Sum-rule bounds on the π polarizability of OHCHCHCHCHCHCHBH₂

C₆H₉BO is the planar all-trans zigzag OH–CH–CH–CH–CH–CH–CH–BH₂, numbered 1 to 8 in that order. Its chain bonds lie in the yz plane at ±30° to +y, with the even atoms towards +z, and all its angles are 120°, with the zigzag continued by the H on O1. It has O1–C2 = 1.34, C2–C3 = 1.36, C3–C4 = 1.44, C4–C5 = 1.37, C5–C6 = 1.44, C6–C7 = 1.37, C7–B8 = 1.53, O–H = 0.97, C–H = 1.09 and B–H = 1.19 Å. Ĥ is the Coulomb Hamiltonian of 8 π electrons (50 more are frozen) in 8 orbitals: π₁² π₂² π₃² π₄² of Hartree–Fock (RHF) in cc-pVDZ, and the 4 virtual π combinations closest to the STO-3G space. Its rounded integrals define a finite-basis problem, not the continuum one. Energies are in Eh, with totals counted from E(RHF) = −331.946 Eh. The Fock levels are π₁ −0.595 (75% on O1), π₂ −0.462, π₃ −0.381, π₄ −0.275 (23% on C5), π₅ 0.134 (25% on B8), π₆ 0.251 (32% on B8), π₇ 0.357 and π₈ 0.424 (24% on C6). Percentages are uncertified weights of orbitals on atoms and, below, of vectors in excitations i → a of the RHF determinant (only the largest are listed).

ψ is the lowest of 1764 ¹A′ states (in Cs). An excited state n, at ω above it, has strength s = |⟨n|Y|ψ⟩|², where Y sums the electrons' coordinates. Bound α_yy = 2Σs/ω, and likewise α_zz, in atomic units, from the sums m_k = Σsωᵏ, which are expectation values in ψ, and a sharp floor under ω. Bounds are rounded outwards. Widths are taken from the printed bounds; other table entries, intermediate steps and diagnostics use unrounded values.

Y takes ψ into 1763 excited ¹A′ states, as 81% π₄ → π₅ and 5.5% π₃ → π₆. The lowest (33% π₄ → π₅) has ω ≥ Δ = 0.262. Both ψ and Δ come from an untimed diagonalization, and are then verified. The sums are m₀ = 11.0388, m₁ = 3.18208, m₂ = 0.972134 and m₃ = 0.329840. Putting every ω at Δ gives Unsöld's α_yy ≤ 2m₀/Δ = 22.078/0.262 ≈ 84.3. The mean is a₁ = m₁/m₀ = 0.28826, so by convexity α_yy ≥ 22.078/0.28826 ≈ 76.5. With the variance b₁² = m₂/m₀ − a₁² ≈ 0.004970, the worst case is a 2×2 matrix with elements a₁, b₁ and a* that has one level at Δ. That needs a* = 0.262 + 0.004970/(0.28826 − 0.262) ≈ 0.451, so α_yy ≤ 22.078/(0.28826 − 0.004970/0.4512) ≈ 79.7. From m₃ the true element is a₂ ≈ 0.6160, and 22.078/(0.28826 − 0.004970/0.6160) ≈ 78.79 is a lower bound again. In general the sums through m_2k fix k Lanczos steps, and α_yy = 2m₀/(a₁ − b₁²/(a₂ − b₂²/…)). As the derivatives of 1/ω alternate in sign, this is too low when cut off after a_k (Gauss), and too high when closed by the a* that puts a pole at Δ (Radau):
k | a_k | b_k | a* | α_yy ≥ | ≤ | width/middle
1 | 0.2883 | 0.07050 | 0.4512 | 76.5 | 79.7 | 4.1%
2 | 0.6160 | 0.2663 | 0.6923 | 78.79 | 79.25 | 0.58%
3 | 0.9972 | 0.3671 | 0.7040 | 79.090 | 79.174 | 0.11%
4 | 1.272 | 0.4864 | 0.6783 | 79.131 | 79.150 | 0.024%

The 4 steps take 20 ms. At k = 2, Gauss puts the rounded strengths 10.59 at 0.274 and 0.45 at 0.631, and Radau 9.26 at 0.262, 1.72 at 0.408 and 0.06 at 0.927. The uncertified spectrum's main lines are 3.00 at 0.262 (33% π₄ → π₅), 6.67 at 0.267 (50% π₄ → π₅) and 0.316 at 0.359 (41% π₃ → π₅). Radau's pole at Δ gives 89% of its bound, but the real level only 29% of α_yy. The upper side has 24% of the unrounded slack. The oscillator strengths sum to 2m₁ = 6.36, against 8 active electrons.

Z takes ψ into 1763 excited ¹A′ states, as 29% π₂ → π₈, 19% π₃ → π₇ and 10% π₄ → π₆. The lowest (33% π₄ → π₅) has ω ≥ Δ = 0.262. Here m₀ = 1.916, so α_zz ≤ 3.831/0.262 ≈ 14.7, and then:
k | a_k | b_k | a* | α_zz ≥ | ≤ | width/middle
1 | 0.5530 | 0.1259 | 0.3164 | 6.92 | 7.62 | 9.6%
2 | 0.5736 | 0.2656 | 0.5363 | 7.29 | 7.41 | 1.6%
3 | 1.035 | 0.4869 | 0.7368 | 7.344 | 7.374 | 0.41%
4 | 1.169 | 0.4717 | 0.7767 | 7.3598 | 7.3668 | 0.095%

By each table's last row, the difference α_yy − α_zz lies in [71.7642, 71.7902], and its sign is settled at k = 1. At a frequency ν < 0.262, 2/ω becomes 1/(ω − ν) + 1/(ω + ν). At k = 4, the ν² coefficient of α_yy lies in [1067.0, 1070.5], and α_yy(ν) in:
ν | k = 1 | k = 2 | k = 4
0.079 | [82.8, 87.2] | [85.84, 86.65] | [86.422, 86.471]
0.16 | [110, 125] | [119.0, 122.9] | [121.55, 122.02]
0.24 | [249, 468] | [336, 453] | [397, 437]

Changing C7–B8 from 1.53 Å, with new orbitals:
C7–B8 | Δ | m₀ | a₁ | b₁ | α_yy at k = 1 | at k = 4
1.30 Å | 0.248 | 11.80 | 0.2724 | 0.0757 | [86.6, 90.7] | [90.292, 90.306]
1.70 Å | 0.266 | 10.46 | 0.3006 | 0.0682 | [69.6, 72.5] | [71.679, 71.700]
1.80 Å | 0.269 | 10.15 | 0.3074 | 0.0667 | [66.0, 68.6] | [67.837, 67.857]

So α_yy falls at each step from 1.30 Å to 1.80 Å.